The mixture A₂B₂ in a three-dimensional trap, with Gaussian forces

Two bosons A of mass 6 and two bosons B of mass 1 move in ℝ³, each with p²/2m + ½mx² (ħ = ω = 1). A pair at distance r has V = −0.5 exp(−r²) for AA, V = 0.5 exp(−r²) for AB and V = 0 for BB. E is the ground-state energy.

Bounds, including those on the pairs' levels, are rounded outwards (lower ones down, upper ones up). The gap and percentages come from the printed numbers.

The total mass is 12 + 2 = 14. Post's identity makes H − 3/2 a sum of pair terms ½wp² + ½kr² + V, with k = mm′/14 and w = (m + m′)²/(14mm′). Bazley's projection certifies their levels.
pair | number | k | w | √(wk) | first order | level ≥
AA | 1 | 18/7 | 2/7 | 0.8571 | 1.2857 − 0.3248 | 0.9552
AB | 4 | 3/7 | 7/12 | 0.5000 | 0.7500 + 0.1568 | 0.8937
BB | 1 | 1/14 | 2/7 | 0.14286 | 0.2143 + 0 | 0.2142
So E ≥ 1.5 + 0.9552 + 4 × 0.8937 + 0.2142 = 6.2442.

The internal kinetic energy of A₂ and B₂ can be reshared, since any normalized mix of pᵢ − P/N, pⱼ − P′/N′ and two species' relative momentum is conjugate to r, with P and P′ their total momenta. A share s from N bosons of total mass M gives like pairs w = 4s/M, and n unlike pairs √w = Σ√(s(N − 1)²/Mn) + √((M + M′)²/14MM′n). A gives 0.91 (was 6/7) to AA and 0.09 (was 1/7) to AB; B gives 0.81 (was 6/7) to AB and 0.19 (was 1/7) to BB (0.26 s to optimize).
pair | w, rounded down | √(wk) | first order | level ≥
AA | 0.91 × 1/3 ≥ 0.30333 | 0.8832 | 1.3248 − 0.3211 | 0.9979
AB | [√(0.09 × 1/48) + √(0.81 × 1/8) + √(7/48)]² ≥ 0.55261 | 0.48665 | 0.7300 + 0.1602 | 0.8766
BB | 0.19 × 2 ≥ 0.38000 | 0.16475 | 0.2471 + 0 | 0.2471
Now E ≥ 1.5 + 0.9979 + 4 × 0.8766 + 0.2471 = 6.2514.

From above take exp(−½Σar²), with a = 2.8 for AA, 0.36 for AB and 0.072 for BB. A pair has ⟨r²⟩ = (3/2)R and ⟨exp(−r²)⟩ = (1 + R)^(−3/2), where R is its resistance in a network of conductances a. Modes within A have stiffness 2 × 2.8 + 2 × 0.36 = 6.32 and within B have stiffness 2 × 0.36 + 2 × 0.072 = 0.864. Energies are rounded up.
pair | R | (3/4)a(1/m + 1/m′) | (3/4)kR | ⟨V⟩ | all such pairs
AA | 2/6.32 ≈ 0.316456 | 0.70000 | 0.61031 | −0.33102 | 0.97929
AB | (1/2)/6.32 + (1/2)/0.864 + 1/1.440 ≈ 1.35226 | 0.31500 | 0.43466 | 0.13860 | 3.55304
BB | 2/0.864 ≈ 2.3148 | 0.10800 | 0.12401 | 0 | 0.23201
With the centre of mass, E ≤ 6.2644.

So 6.2514 ≤ E ≤ 6.2644. The gap 0.0130 is 1.5% of the trial state's Σ|⟨V⟩| = 0.885, and resharing closed 36% of Post's. Gaussians of the unrounded widths overshoot the reshared levels by totals of 0.0003 for AA, 0.0126 for AB and under 0.0001 for BB, leaving 0.0001 for the trial state's extra kinetic energy and rounding. Repulsion wins, as E is above the free 6.

Changing only AB gives:
V for AB | A's share to AB | Post | reshared | upper
−0.5 exp(−r²) | 0.16 | 4.989 | 4.992 | 5.002
0.25 exp(−r²) | 0.11 | 5.969 | 5.972 | 5.977
exp(−r²) | 0.074 | 6.721 | 6.738 | 6.794